Two protons and two neutrons in the 0g9/2 shell with pairing and a quadrupole force: bounds on the lowest I = 2, T = 0 level

Two protons and two neutrons occupy one j = 9/2 orbit, a finite basis of 20 states, as in the simplest model of ⁸⁴Mo on a ⁸⁰Zr core. In MeV,
H = −2 n₀ − 0.88 n₁ − 0.65 n₂ − 0.35 n₃ − 0.02 n₄ + 0.29 n₅ + 0.48 n₆ + 0.48 n₇ + 0.18 n₈ − 0.55 n₉,
where n_J counts the pairs of angular momentum J = 0, …, 9 (isospin 1 for even J, 0 for odd). The pair energies are those of a quadrupole–quadrupole attraction, rounded, with a further 1 MeV of attraction for J = 0. Bound E, the lowest of the six levels with total spin I = 2 and isospin T = 0.

Bounds are rounded outwards (lower ones down, upper ones up). Gaps and percentages come from the printed numbers.

⟨H⟩ depends only on the mean n_J ≥ 0, so minimizing it under any conditions that every state obeys bounds E from below. There are 4·3/2 = 6 pairs, so E ≥ 6·(−2) = −12. Written as a sum over pairs, T² fixes Y = n₀ + n₂ + n₄ + n₆ + n₈ at T(T + 1)/2 + 3·4·2/8 = 3. Likewise I² fixes X = 2 n₁ + 6 n₂ + 12 n₃ + 20 n₄ + 30 n₅ + 42 n₆ + 56 n₇ + 72 n₈ + 90 n₉ at I(I + 1) + 4·2·j(j + 1) = 6 + 198 = 204. These sum rules give −7.90, at n₀ = 3, n₁ = 3/4 and n₉ = 9/4.

The square of the rank-k multipole operator (k = 2, …, 9) can't be negative. Recoupled into pairs, it is G_k = 4 + 2 Σ R_k(J) n_J ≥ 0, with R_k(J) = −10(−1)^J{9/2 9/2 J; 9/2 9/2 k} (a 6j symbol). The isovector one (k ≥ 1) is G′_k = 12 + 2 (Σ_(J even) − 3 Σ_(J odd)) R_k(J) n_J ≥ 0. The SO(5) quasi-spin Casimir gives n₀ = [(4 − v)(22 − v)/4 + t(t + 1)]/10 at seniority v and reduced isospin t. State counting allows (v, t) = (2, 1) and (4, 0), with n₀ = 6/5 and 0, so n₀ ≤ 6/5.

Of these 18 inequalities the minimum violates six. Each step imposes the violated one that raises the bound most. Only the closest runners-up are named.
1. Imposing n₀ ≤ 6/5 gives E ≥ −5.51, at n₀ = 6/5, n₁ = 48/55, n₂ = 9/5 and n₉ = 117/55. In its place, G₅ (which was −2.4) would give −6.94, G₃ (which was −1.8) would give −7.05 and G₇ (which was −1.8) would give −7.10.
Now all 18 hold. The linear program's multipliers give a certificate, in which no term after the first is negative in this sector. Using Σ n_J = 6,
H = −1377/250 + (197/400) n₃ + (231/400) n₄ + (213/200) n₅ + (199/200) n₆ + (463/400) n₇ + (233/400) n₈ + (531/400) (6/5 − n₀) + (43/200) (Y − 3) + (3/800) (X − 204) ≥ −1377/250.
Leaving out one group at a time, the linear program falls to −6.48 without seniority, and can spare the G′_k, the even-rank G_k or the odd-rank G_k.

Trial states in this sector bound E from above. One of greatest G₂, with n_J ≈ 0.87, 0.65, 1.77, 0.32, 0.34, 0.03, 0.01, 0.002, 0.0002, 2.00, gives E ≤ −4.67. The best I = 2, T = 0 vector in 136 determinants (30 ms), with n_J ≈ 1.01, 0.56, 1.66, 0.37, 0.29, 0.08, 0.02, 0.03, 0.02, 1.96, gives E ≤ −4.74. The best vector's excess of 0.77 MeV over −5.51 comes from the certificate's terms (multiplier times value in the unrounded state), led by (531/400)·0.193 for (6/5 − n₀) (33%), (197/400)·0.369 for n₃ (24%), (231/400)·0.287 for n₄ (22%), (213/200)·0.0788 for n₅ (11%) and (463/400)·0.0325 for n₇ (5%).

For O of the form a†a†a† (T1) or a†a†a (T2), the three-body terms of O†O + OO† ≥ 0 cancel, which leaves 49 matrix conditions on the n_J, of size ≤ 10. Step 1 violates seven, above all T2 at rank 11/2 and isospin 1/2. That one implies −22 n₀ + 105 n₁ − 13 n₂ + 154 n₃ + 15 n₄ + 78 n₅ + 26 n₆ + 44 n₇ + 38 n₈ − 29 n₉ ≥ 0, where step 1 has −20, and this cut alone gives −5.44. With all 49, a minimum (uncertified) has n_J ≈ 1.20, 0.74, 1.69, 0.23, 0.01, 0.00, 0.00, 0.00, 0.10, 2.02.
conditions | E ≥ | gap | time
sum rules | −7.90 | 67% | <1 ms
linear program | −5.51 | 16% | 2 ms
+ T1 | −5.51 | 16% | 40 ms
+ T2 | −5.33 | 13% | 0.1 s
Gaps to the upper bound are shares of the 4.72 MeV of binding below −0.02, the mean energy of all T = 0 states. So −5.33 ≤ E ≤ −4.74 MeV, with the lower bound from the T2 row, whose own certificate isn't printed.

For 4 nucleons and I = 2, each isospin has its own value of Y, and so its own two lower bounds and upper bound:
T | levels | linear program | + T1, T2 | E ≤
0 | 6 | −5.51 | −5.33 | −4.74
1 | 4 | −4.68 | −4.33 | −2.73
2 | 2 | −2.06 | −1.81 | −1.44
This proves that T = 0 lies lowest, by at least 0.41 MeV.